Weighted cluster bounds for the Kondo lattice model on the ladder with unequal legs at n = 2/3

Spin-½ electrons move on an infinite one-dimensional lattice with sites A and B in each cell. Each site i also has a localized spin ½, labelled i′. Each cell's bonds, with the far end's cell offset in brackets, are of three types:
  α (one leg): A–A(1), with t = 1
  β (the other leg): B–B(1), with t = 0.5
  γ (rungs): A–B, with t = 1
Each site has three bonds.

  H = −Σ_bonds t T_ij + Σ_sites J_K S_i·S_i′,

with T_ij = Σ_σ (c†_iσ c_jσ + h.c.), n_i = n_i↑ + n_i↓ and S_i the spin at i. Here J_K = 4. There are n = 2/3 electrons per site, or 4/3 per cell, and e is the ground-state energy per site. How well do clusters of 2 to 5 sites, and stars, bound e from below?

Bounds are rounded outwards (lower ones down, upper ones up), and levels are rounded down unless marked “about”. Unless stated otherwise, gaps and percentages come from the printed numbers.

Single bonds. Sharing each site's terms equally among its bonds writes H − μ Σ n_i, with μ = −2.4, as a sum of two-site operators h.
  α, 1 per cell (1 = A, 2 = A): h = −T_12 + (4/3)(S_1·S_1′ + S_2·S_2′) + 0.8(n_1 + n_2). With N = 0 to 4 electrons the lowest levels are 0, 7/15 − (1/3)√19 ≥ −0.9863, −0.9964, 31/15 − (1/3)√19 ≥ 0.6137 and 3.2.
  β, 1 per cell (1 = B, 2 = B): h = −0.5 T_12 + (4/3)(S_1·S_1′ + S_2·S_2′) + 0.8(n_1 + n_2). The levels are 0, 7/15 − (1/6)√37 ≥ −0.5472, −0.5340, 31/15 − (1/6)√37 ≥ 1.0528 and 3.2.
  γ, 1 per cell (1 = A, 2 = B): the same h as α.
A cell has ⟨Σ n_i⟩ = 4/3, so e ≥ [−0.9964 − 0.5472 − 0.9964 − 2.4 × 4/3]/2 = −2.8700.

Stars. Give each site its own terms, with μ = −2.5, and half of each of its bonds. Its neighbours then enter through a single orbital 2, with hopping ½√(Σt²).
  A: Σt² = 3 × 1², so h = −√0.75 T_12 + 4 S_1·S_1′ + 2.5 n_1, with lowest levels 0, −0.25 − 0.25√13 ≥ −1.1514, −1.0672, 2.25 − 0.25√133 ≥ −0.6332 and 5 for N = 0 to 4.
  B: Σt² = 2 × 0.5² + 1², so h = −√0.375 T_12 + 4 S_1·S_1′ + 2.5 n_1, with lowest levels 0, −0.25 − 0.25√7 ≥ −0.9115, −0.8191, 2.25 − 0.25√127 ≥ −0.5674 and 5 for N = 0 to 4.
So e ≥ [−1.1514 − 0.9115 − 2.5 × 4/3]/2 ≥ −2.6982.

Upper bounds come from trial states. Uncorrelated sites, filled at random so as to minimize just the on-site terms, have energy −2. A Fermi sea among frozen local spins (hardly any net spin) gives e ≤ −1.3874. Matrix-product states of bond dimension 16, 40 and 100 give e ≤ −2.4178, −2.4326 and −2.4361. A gap is the distance from a lower bound to −2.4361, relative to the energy −2 + 2.4361 = 0.4361 gained over the uncorrelated sites.

Anderson's clusters. Averaging a ground state over the lattice's symmetries keeps its energy and gives equivalent terms equal means. So if a cluster operator h has the same total coefficient, for each type of term, as one cell of H − μ Σ n_i, then 2e − (4/3)μ = ⟨h⟩, which is at least the lowest level λ of h over all sectors of particle number and Sᶻ. Each bound has its own best μ, and a cluster's means refer to a mixture of the lowest states of h with the right density. Several clusters (I, II, …) may share h, and then their λ add. In equal sharing, each of them counts once for every symmetric copy that it has per cell. The table gives the lower bound on e when each total is shared equally, and when the shares are optimized. Sites are named by position, so B1 is site B of cell 1.
row | sites | shape | bonds | largest sector | equal weights | optimized | gap | seconds
(a) | A0 B0 A1; A0 B0 B1 | path; path | 1α 1γ; 1β 1γ | 56 | −2.7678 | −2.6965 | 60% | 0.1
(b) | A0 B0 A1 B1 | 4-ring | 1α 1β 2γ | 346 | −2.5763 | −2.5763 | 32% | <0.1
(c) | A0 B0 A1 B1 A2 | 4-ring, one dangling site | 2α 1β 2γ | 2252 | −2.5419 | −2.5186 | 19% | 2

Number the sites as listed, from 1. Row (a) has bonds α 13, γ 12 in I and β 23, γ 12 in II. In its certificate, at μ = −2.58, h is the sum over rows of the coefficient times the average of the operators.
operators | equal share | mean at equal shares (uncertified) | optimized coefficient, rounded
T_ij on γ bonds, total −1:
  I: T_12 | 1/2 | 0.70 | −0.72
  II: T_12 | 1/2 | 0.71 | −0.28
S_i·S_i′ on A, total 4:
  I: S_1·S_1′ | 1/3 | −0.25 | 2.56
  I: S_3·S_3′ | 1/3 | −0.43 | 1.22
  II: S_1·S_1′ | 1/3 | −0.54 | 0.22
S_i·S_i′ on B, total 4:
  I: S_2·S_2′ | 1/3 | −0.56 | 1.28
  II: S_2·S_2′ | 1/3 | −0.30 | 1.59
  II: S_3·S_3′ | 1/3 | −0.54 | 1.13
n_i on A, total 2.58:
  I: n_1 | 1/3 | 0.57 | 1.58
  I: n_3 | 1/3 | 0.66 | 0.93
  II: n_1 | 1/3 | 0.74 | 0.07
n_i on B, total 2.58:
  I: n_2 | 1/3 | 0.77 | 1.02
  II: n_2 | 1/3 | 0.52 | 0.86
  II: n_3 | 1/3 | 0.74 | 0.7
The terms that leave no choice add −T_13 on I; −0.5 T_23 on II.
With 0, 1, 2, … electrons the lowest levels are about 0.00, −1.154, −1.154, −0.87, 0.99, 3.04, 7.06 on I; 0.00, −0.68, −0.799, −0.799, −0.51, 0.98, 3.26 on II. The proved minima give e ≥ [−1.1543 − 0.7988 − 2.58 × 4/3]/2 ≥ −2.6966. Keeping more decimals of the minima gives −2.6965. Equal weights let ⟨S_1·S_1′⟩ in I exceed ⟨S_1·S_1′⟩ in II by 0.29, and the optimum brings both to about −0.42.

Reweighting (a) gains 0.0713, or 21% of its gap at equal weights. By the unrounded bounds of separate runs, reweighting only S_i·S_i′ gives 57% of that gain, only n_i gives 20% and only T_ij gives under 1%. Reweighting all but S_i·S_i′ gives 20%, all but n_i gives 57% and all but T_ij gives 91%.

The gap 0.2604 of (a) splits among the terms of H by the difference of their uncertified means:
term | coefficient per site | mean in the bound | in the best trial state | part of the gap
T_ij on α bonds | −0.5 | 0.8179 | 0.4439 | 0.1870
T_ij on β bonds | −0.25 | 0.6657 | 0.2864 | 0.0948
T_ij on γ bonds | −0.5 | 0.6567 | 0.5169 | 0.0699
S_i·S_i′ on A | 2 | −0.4227 | −0.4403 | −0.0352
S_i·S_i′ on B | 2 | −0.4737 | −0.5018 | −0.0562
These approximate parts add up to 0.2603.

Result: −2.5186 ≤ e ≤ −2.4361, a gap of 19%. The lower bound comes from row (c), by a separate certificate that is not shown.